Temple's inequality for atoms coupled to cavities on a graph of five sites and seven bonds

The bonds ⟨ij⟩ are 1–2, 1–3, 1–4, 2–3, 2–4, 3–4, 4–5. N bosonic excitations hop by −Σ t(bᵢ†bⱼ + bⱼ†bᵢ). On site 5 a two-level atom holds at most one, at energy δ, and elsewhere a cavity holds any number, at energy 0. Enclose the lowest eigenvalue E₀ for
  (a) N = 2; t = 1; δ = −8
  (b) N = 2; t = 1; δ = −3
  (c) N = 2; t = 1 on 1–4, 2–4, 3–4 and 3 elsewhere; δ = 1

Bounds on energies and overlaps are rounded outwards (lower ones down, upper ones up). Percentages come from the rounded numbers as printed.

(a) Use the symmetric wavefunction ψ of the N positions, labelled by the sites' occupations. A hop from a site with n bosons then carries a factor n. No off-diagonal element is positive, so by Perron–Frobenius some ground state is nonnegative and has every symmetry. Up to the site permutations (1 2 3) and (1 2), the amplitudes (with their weights) are ψ₁ on 20000 (3), ψ₂ on 11000 (6), ψ₃ on 10010 (6), ψ₄ on 10001 (6), ψ₅ on 00020 (1), ψ₆ on 00011 (2). The weight w counts the configurations that share an amplitude, times N!/Π nᵢ!. H is symmetric for the squared norm Σ wψ², and ⟨H⟩ = Σ wψ(Hψ)/Σ wψ². On the amplitudes, H acts as
  (Hψ)₁ = −4ψ₂ − 2ψ₃
  (Hψ)₂ = −2ψ₁ − 2ψ₂ − 2ψ₃
  (Hψ)₃ = −ψ₁ − 2ψ₂ − 2ψ₃ − ψ₄ − ψ₅
  (Hψ)₄ = −ψ₃ − 10ψ₄ − ψ₆
  (Hψ)₅ = −6ψ₃ − 2ψ₆
  (Hψ)₆ = −3ψ₄ − ψ₅ − 8ψ₆

Delete row and column 4. What is left maps (1, 1, 1, 2, 5) to (−6, −6, −7, −16, −42), so none of its levels is below the smallest entry-by-entry ratio of the second vector to the first (Barta). By interlacing, the second level of these equations is at least β = −42/5. Then ⟨(H − E₀)(H − β)⟩ ≥ 0 gives E₀ ≥ ⟨H⟩ − σ²/(β − ⟨H⟩), for a state of variance σ² with ⟨H⟩ < β (Temple), while E₀ ≤ ⟨H⟩.

ψ = (0, 0, 1, 4, 1, 4) has Hψ = (−2, −2, −7, −45, −14, −45), and
  ⟨ψ|ψ⟩ = 6 + 96 + 1 + 32 = 135
  ⟨ψ|Hψ⟩ = −42 − 1080 − 14 − 360 = −1496
  ⟨Hψ|Hψ⟩ = 12 + 24 + 294 + 12150 + 196 + 4050 = 16726
So ⟨H⟩ = −1496/135 ≤ −11.0814 and σ² = 16726/135 − (1496/135)² ≈ 1.0971. In terms of the three sums, Temple's bound is (β⟨ψ|Hψ⟩ − ⟨Hψ|Hψ⟩)/(β⟨ψ|ψ⟩ − ⟨ψ|Hψ⟩), so E₀ ≥ [−(42/5)·(−1496) − 16726]/[−(42/5)·135 + 1496] ≥ −11.4907.

ψ = (1, 1, 2, 15, 4, 15) has Hψ = (−8, −8, −26, −167, −42, −169), and
  ⟨ψ|ψ⟩ = 3 + 6 + 24 + 1350 + 16 + 450 = 1849
  ⟨ψ|Hψ⟩ = −24 − 48 − 312 − 15030 − 168 − 5070 = −20652
  ⟨Hψ|Hψ⟩ = 192 + 384 + 4056 + 167334 + 1764 + 57122 = 230852
So ⟨H⟩ = −20652/1849 ≤ −11.1692 and σ² = 230852/1849 − (20652/1849)² ≈ 0.0995. Then E₀ ≥ [−(42/5)·(−20652) − 230852]/[−(42/5)·1849 + 20652] ≥ −11.2053. This state's squared overlap with the ground state is at least (β − ⟨H⟩)/(β − E₀) (Eckart), and so by the lower bound at least 0.987.

Hence −11.2053 ≤ E₀ ≤ −11.1692, a gap of 1.1% of the trial energy's depth below the best unsymmetrized configuration (at −8). Numerically (uncertified) E₀ ≈ −11.1788, so the lower bound has 73% of the slack.

(b) Now
  (Hψ)₁ = −4ψ₂ − 2ψ₃
  (Hψ)₂ = −2ψ₁ − 2ψ₂ − 2ψ₃
  (Hψ)₃ = −ψ₁ − 2ψ₂ − 2ψ₃ − ψ₄ − ψ₅
  (Hψ)₄ = −ψ₃ − 5ψ₄ − ψ₆
  (Hψ)₅ = −6ψ₃ − 2ψ₆
  (Hψ)₆ = −3ψ₄ − ψ₅ − 3ψ₆

Delete row and column 4. What is left maps (4, 4, 4, 5, 2) to (−24, −24, −25, −28, −11), so β = −25/4.

ψ = (2, 2, 3, 4, 4, 4) has Hψ = (−14, −14, −20, −27, −26, −28), and
  ⟨ψ|ψ⟩ = 12 + 24 + 54 + 96 + 16 + 32 = 234
  ⟨ψ|Hψ⟩ = −84 − 168 − 360 − 648 − 104 − 224 = −1588
  ⟨Hψ|Hψ⟩ = 588 + 1176 + 2400 + 4374 + 676 + 1568 = 10782
So ⟨H⟩ = −1588/234 = −794/117 ≤ −6.7863 and σ² = 10782/234 − (1588/234)² ≈ 0.0227. Then E₀ ≥ [−(25/4)·(−1588) − 10782]/[−(25/4)·234 + 1588] = −1714/251 ≥ −6.8287.

ψ = (8, 8, 11, 15, 14, 16) has Hψ = (−54, −54, −75, −102, −98, −107), and
  ⟨ψ|ψ⟩ = 192 + 384 + 726 + 1350 + 196 + 512 = 3360
  ⟨ψ|Hψ⟩ = −1296 − 2592 − 4950 − 9180 − 1372 − 3424 = −22814
  ⟨Hψ|Hψ⟩ = 8748 + 17496 + 33750 + 62424 + 9604 + 22898 = 154920
So ⟨H⟩ = −22814/3360 ≤ −6.7898 and σ² = 154920/3360 − (22814/3360)² ≈ 0.0047. Then E₀ ≥ [−(25/4)·(−22814) − 154920]/[−(25/4)·3360 + 22814] ≥ −6.7986. This state's squared overlap with the ground state is at least 0.983.

Hence −6.7986 ≤ E₀ ≤ −6.7898, a gap of 0.23% of the trial energy's depth below the best unsymmetrized configuration (at −3). Numerically E₀ ≈ −6.79070, so the lower bound has 90% of the slack.

(c) Now
  (Hψ)₁ = −12ψ₂ − 2ψ₃
  (Hψ)₂ = −6ψ₁ − 6ψ₂ − 2ψ₃
  (Hψ)₃ = −ψ₁ − 2ψ₂ − 6ψ₃ − 3ψ₄ − ψ₅
  (Hψ)₄ = −3ψ₃ − 5ψ₄ − ψ₆
  (Hψ)₅ = −6ψ₃ − 6ψ₆
  (Hψ)₆ = −3ψ₄ − 3ψ₅ + ψ₆

Delete row and column 2. What is left maps (1, 4, 3, 4, 2) to (−8, −38, −29, −36, −19), so β = −29/3.

ψ = (4, 4, 2, 1, 1, 0) has Hψ = (−52, −52, −28, −11, −12, −6), and
  ⟨ψ|ψ⟩ = 48 + 96 + 24 + 6 + 1 = 175
  ⟨ψ|Hψ⟩ = −624 − 1248 − 336 − 66 − 12 = −2286
  ⟨Hψ|Hψ⟩ = 8112 + 16224 + 4704 + 726 + 144 + 72 = 29982
So ⟨H⟩ = −2286/175 ≤ −13.0628 and σ² = 29982/175 − (2286/175)² ≈ 0.6875. Then E₀ ≥ [−(29/3)·(−2286) − 29982]/[−(29/3)·175 + 2286] ≥ −13.2653.

ψ = (9, 9, 5, 2, 3, 1) has Hψ = (−118, −118, −66, −26, −36, −14), and
  ⟨ψ|ψ⟩ = 243 + 486 + 150 + 24 + 9 + 2 = 914
  ⟨ψ|Hψ⟩ = −3186 − 6372 − 1980 − 312 − 108 − 28 = −11986
  ⟨Hψ|Hψ⟩ = 41772 + 83544 + 26136 + 4056 + 1296 + 392 = 157196
So ⟨H⟩ = −11986/914 = −5993/457 ≤ −13.1137 and σ² = 157196/914 − (11986/914)² ≈ 0.0155. Then E₀ ≥ [−(29/3)·(−11986) − 157196]/[−(29/3)·914 + 11986] ≥ −13.1183. This state's squared overlap with the ground state is at least 0.998.

Hence −13.1183 ≤ E₀ ≤ −13.1137, a gap of 0.035% of the trial energy's depth below the best unsymmetrized configuration (at 0). Numerically E₀ ≈ −13.11477, so the lower bound has 77% of the slack.